Sturmian bounds for H₈⁷⁺ as a piece of the diamond lattice

Nuclei 1–8, each of charge 1, are fixed at (0,2,3), (1,1,2), (1,3,0), (2,0,3), (2,2,1), (2,4,3), (3,3,2) and (4,2,3), in units of 1.2/√3. An electron in ℝ³, at distances r₁, …, r₈ from them, has H = −½Δ − 1/r₁ − … − 1/r₈ in atomic units. We enclose its ground energy E.

Bounds are rounded outwards (lower ones down, upper ones up), and the ratios Mv/v up for E's lower bound and down for its upper one. Gaps and percentages of −E come from the printed bounds.

The point group Cs makes the sites within {1,6}, {2,7} and {4,8} equivalent. The table gives the distances Rᵢⱼ, the potential of the other charges Zⱼ, and ⟨H⟩ (rounded up) in each nucleus's own 1s orbital. Distances, overlaps and matrices are shown rounded, but used unrounded.
site | to 1 | to 2 | to 3 | to 4 | to 5 | to 6 | to 7 | to 8 | Σ Zⱼ/Rᵢⱼ | 1s energy
1 | 0 | 1.2 | 2.30 | 1.96 | 1.96 | 1.96 | 2.30 | 2.77 | 3.60 | −3.80
2 | 1.2 | 0 | 1.96 | 1.2 | 1.2 | 2.30 | 1.96 | 2.30 | 4.39 | −4.30
3 | 2.30 | 1.96 | 0 | 3.02 | 1.2 | 2.30 | 1.96 | 3.02 | 3.39 | −3.62
4 | 1.96 | 1.2 | 3.02 | 0 | 1.96 | 2.77 | 2.30 | 1.96 | 3.49 | −3.71
5 | 1.96 | 1.2 | 1.2 | 1.96 | 0 | 1.96 | 1.2 | 1.96 | 4.54 | −4.42
Site 5 gives E ≤ −4.42, and merging all 8 units of charge gives E ≥ −32.

In the inner product of −½Δ + k²/2, k/rᵢ = Σₙ Pᵢₙ/n, where Pᵢₙ projects on the n² Sturmians of shell n about site i (hydrogen orbitals, all with exponent k). So H ≥ −k²/2 exactly when K = Σ ZᵢPᵢₙ/n is at most k (Birman–Schwinger). Past shell N, replacing 1/n by 1/(N+1) raises K and gives a lower bound on E, while replacing it by 0 gives an upper bound. As Σₙ Pᵢₙ = 1, either leaves a finite matrix.

For N = 1, K ≤ 4 + ½Σ ZᵢPᵢ₁, and that sum's nonzero eigenvalues are those of Mᵢⱼ = S(Rᵢⱼ)Zⱼ, with the overlap S(R) = (1+kR)e^(−kR). For a positive v, the top one lies between the least and greatest (Mv)ᵢ/vᵢ (Collatz–Wielandt). At k = 4.6, S(1.2) = 0.026, S(1.96) = 0.0012 and the rest are under 0.0005. Here are M, with its columns summed over equivalent sites, and a v:
M | 1,6 | 2,7 | 3 | 4,8 | 5 | v | Mv/v
1 | 1.001 | 0.026 | <0.001 | 0.001 | 0.001 | 1 | 1.031
2 | 0.026 | 1.001 | 0.001 | 0.026 | 0.026 | 1 | 1.082
3 | 0.001 | 0.002 | 1 | <0.001 | 0.026 | 1 | 1.030
4 | 0.001 | 0.026 | <0.001 | 1.001 | 0.001 | 1 | 1.031
5 | 0.002 | 0.052 | 0.026 | 0.002 | 1 | 1 | 1.084
So K ≤ 4 + 1.084/2 ≤ 4.6, and E ≥ −10.58.
For the upper bound, K ≥ Σ ZᵢPᵢ₁. At k = 1.95, S(1.2) = 0.322, S(1.96) = 0.106, S(2.30) = 0.062, S(2.77) = 0.029 and S(3.02) = 0.019. Here are M, with its columns summed over equivalent sites, and a v:
M | 1,6 | 2,7 | 3 | 4,8 | 5 | v | Mv/v
1 | 1.106 | 0.384 | 0.062 | 0.134 | 0.106 | 2 | 2.036
2 | 0.384 | 1.106 | 0.106 | 0.384 | 0.322 | 3 | 2.009
3 | 0.124 | 0.211 | 1 | 0.038 | 0.322 | 2 | 1.961
4 | 0.134 | 0.384 | 0.019 | 1.106 | 0.106 | 2 | 1.993
5 | 0.211 | 0.643 | 0.322 | 0.211 | 1 | 3 | 2.139
So K reaches 1.961 ≥ 1.95, and E ≤ −1.90125.

More shells, with k tuned, give these bounds in interval arithmetic. Only functions invariant under Cs are needed, as the ground state is positive.
N | functions | tail 8/(N+1) | lower | upper | gap/(−E) | time
1 | 5 | 4 | −10.3 | −1.9 | 163% | 70 ms
2 | 23 | 8/3 | −6.24 | −3.19 | 59% | 80 ms
3 | 62 | 2 | −5.38 | −4.24 | 22% | 50 ms
4 | 130 | 8/5 | −5.23 | −4.88 | 6.8% | 80 ms
6 | 385 | 8/7 | −5.182 | −5.142 | 0.77% | 0.4 s
8 | 852 | 8/9 | −5.175 | −5.158 | 0.33% | 1.5 s
10 | 1595 | 8/11 | −5.1715 | −5.1637 | 0.15% | 5.1 s
From N = 6 to 10 the gap falls like N^−3.2. The upper bound passes site 5's −4.42 by N = 4. An uncertified Ritz calculation in 380 Gaussians gives −5.1686.

A cut only misprices the weight beyond it. Here, uncertified, are the N = 10 trial state's weights ⟨Pᵢₙ⟩ in percent, the Gaussians' ⟨1/rᵢ⟩ = −∂E/∂Zᵢ, and the same derivative of the N = 2 lower bound.
site | n=1 | 2 | 3 | 4 | 5 | 6 | n>6 | ⟨1/rᵢ⟩ | at N=2
1 | 4.5 | 16.0 | 32.0 | 30.7 | 12.3 | 2.1 | 2.4 | 0.652 | 1.09
2 | 19.1 | 32.3 | 29.2 | 14.4 | 3.3 | 0.7 | 1.0 | 0.954 | 1.48
3 | 3.3 | 14.1 | 32.1 | 33.3 | 13.4 | 1.8 | 2.0 | 0.627 | 1.10
4 | 3.4 | 13.3 | 29.6 | 32.2 | 15.8 | 3.3 | 2.4 | 0.614 | 1.08
5 | 28.8 | 39.4 | 24.0 | 6.2 | 0.8 | 0.3 | 0.5 | 1.12 | 1.66
So ⟨−½Δ⟩ ≈ −5.169 + 2×0.652 + 2×0.954 + 0.627 + 2×0.614 + 1.12 ≈ 1.0. Cutting only some sites from 8 shells to 2 drops the lower bound from −5.175 to −5.449 for {4,8} (5.3% of −E), −5.409 for {1,6} (4.5%), −5.292 for {3} (2.3%), −5.264 for {2,7} (1.7%) and −5.193 for {5} (0.35%).

Taking one nucleus away, with the others fixed, releases its repulsion less the rise in E:
removed | N | new E | repulsion lost | net energy released
1 | 7 | [−4.584, −4.562] | [3.5954, 3.5955] | [2.985, 3.016]
2 | 7 | [−4.396, −4.373] | [4.3910, 4.3911] | [3.592, 3.624]
3 | 11 | [−4.5932, −4.5877] | [3.3866, 3.3867] | [2.802, 2.817]
4 | 7 | [−4.613, −4.593] | [3.4914, 3.4915] | [2.912, 2.941]
5 | 9 | [−4.2363, −4.2264] | [4.5412, 4.5413] | [3.596, 3.614]
These bounds don't decide whether losing 2 or 5 releases most.